A particle in a floor plan of eleven rectangles

· · A · · ·
· · B C D E
· · F G H ·
I J K · · ·

The columns are 4, 1, 1, 1, 2 and 1 wide, and the rows, from the top, 3, 1, 2 and 3 high. Bound the lowest eigenvalue λ of the continuum −∇² in the lettered region, with ψ = 0 on its walls. How is the kinetic energy shared between the directions?

Bounds, including the ranges in percent, are rounded outwards (lower ones down, upper ones up). Gaps and those ranges come from the printed bounds.

Enlarging the region lowers λ, so the enclosing 10×9 box gives λ ≥ π²(1/100 + 1/81) ≥ 0.2205. Rounding it into a disc of the same area 34 also lowers it (Faber–Krahn), so λ ≥ 2.4048²π/34 ≥ 0.5343. Along a wall-to-wall chord of length ℓ, the kinetic energy is at least π²/ℓ² per unit probability. Summed over the axis-parallel chords through a point, 1/ℓ² is 1/81 + 1/36 = 13/324 in K; 1/81 + 1/25 = 106/2025 in B; 1/81 + 1/16 = 97/1296 in F; 1/36 + 1/9 = 5/36 in I and J; 1/25 + 1/9 = 34/225 in C and D; 1/16 + 1/9 = 25/144 in G and H; and no less in A and E. So λ ≥ 13π²/324 ≥ 0.3960.

The inscribed 6×3 rectangle IJK gives λ ≤ 5π²/36 ≤ 1.371.

Hersch's method gives each shared edge its own number p, and adds p∫ψ² over that edge to the energy on one side and −p∫ψ² on the other, which changes nothing in total. Each rectangle then separates into intervals with these Robin coefficients at their ends (∞ at walls), and λ is at least the lowest rectangle's level. The table gives each interval's two coefficients and its ground state, with rounded constants and coordinates measured within the rectangle, and adds up the exact levels, each rounded down.

rectangle | x ends: ground state | y ends: ground state | level ≥
A | (∞, ∞): sin(πx) | (−2.91, ∞): sinh(2.91(3−y)) | 9.8696 − 8.4681 = 1.4015
B | (∞, −1.03): sinh(0.301x) | (0.03, 2.91): sin(1.20(1−y) + 0.39) | −0.0906 + 1.4485 = 1.3579
C | (1.03, 0.3): cos(1.05x − 0.77) | (−0.91, ∞): sin(0.515(1−y)) | 1.1074 + 0.2651 = 1.3725
D | (−0.3, 2.93): sin(0.393(2−x) + 0.13) | (−0.56, ∞): sin(1.10(1−y)) | 0.1540 + 1.2096 = 1.3636
E | (−2.93, ∞): sinh(2.91(1−x)) | (∞, ∞): sin(πy) | −8.4842 + 9.8696 = 1.3854
F | (∞, 0.15): sin(1.66x) | (−1.16, −0.03): cosh(1.18(2−y) − 0.025) | 2.7584 − 1.3967 = 1.3617
G | (−0.15, 0.29): cos(0.304x + 0.46) | (∞, 0.91): sin(1.13y) | 0.0921 + 1.2664 = 1.3585
H | (−0.29, ∞): sin(0.538(2−x)) | (∞, 0.56): sin(1.03y) | 0.2898 + 1.0684 = 1.3582
I | (∞, 0.26): sin(0.510x) | (∞, ∞): sin(πy/3) | 0.2605 + 1.0966 = 1.3571
J | (−0.26, 0.77): cos(0.514x + 0.47) | (∞, ∞): sin(πy/3) | 0.2640 + 1.0966 = 1.3606
K | (−0.77, ∞): sin(0.812(1−x)) | (∞, 1.16): sin(0.839y) | 0.6590 + 0.7031 = 1.3621

Hence λ ≥ 1.3571, set by I. Subdividing tightens this. Each row below uses the optimal p on its grid for the lower bound, and Rayleigh–Ritz with piecewise biquadratic functions for the upper one. Graded parts grow as 1:3:5:… from both ends.

parts per side | numbers p | functions | lower | upper | gap/upper | time
1 | 12 | 25 | 1.3580 | 1.3854 | 2.0% | 20 ms
2 equal | 68 | 137 | 1.3639 | 1.3766 | 0.92% | 30 ms
4 equal | 312 | 625 | 1.3660 | 1.3684 | 0.18% | 50 ms
8 equal | 1328 | 2657 | 1.36686 | 1.36771 | 0.062% | 0.2 s
8 graded | 1328 | 2657 | 1.36725 | 1.36767 | 0.031% | 0.2 s
16 graded | 5472 | 10945 | 1.36747 | 1.36758 | 0.0080% | 0.7 s

The certificate's 1.3571 closes 99% of the gap between Faber–Krahn's 0.5343 and the upper bound 1.36758.

Let T be the ground state's kinetic energy along the x axis. Multiplying that term by t is the same as dividing lengths along the axis by √t, and the new level is at most 1.36758 + (t − 1)T.

t | lower | upper | hence
0.25 | 1.1447 | 1.1462 | T ≤ 0.298
0.64 | 1.2675 | 1.2678 | T ≤ 0.278
0.81 | 1.3148 | 1.3151 | T ≤ 0.278
1.21 | 1.4253 | 1.4256 | T ≥ 0.274
1.44 | 1.4886 | 1.4889 | T ≥ 0.275
4 | 2.1916 | 2.1918 | T ≥ 0.274

With 1.36747 ≤ λ ≤ 1.36758, T is 20% to 21% of λ along x (the best trial state has 20.2%).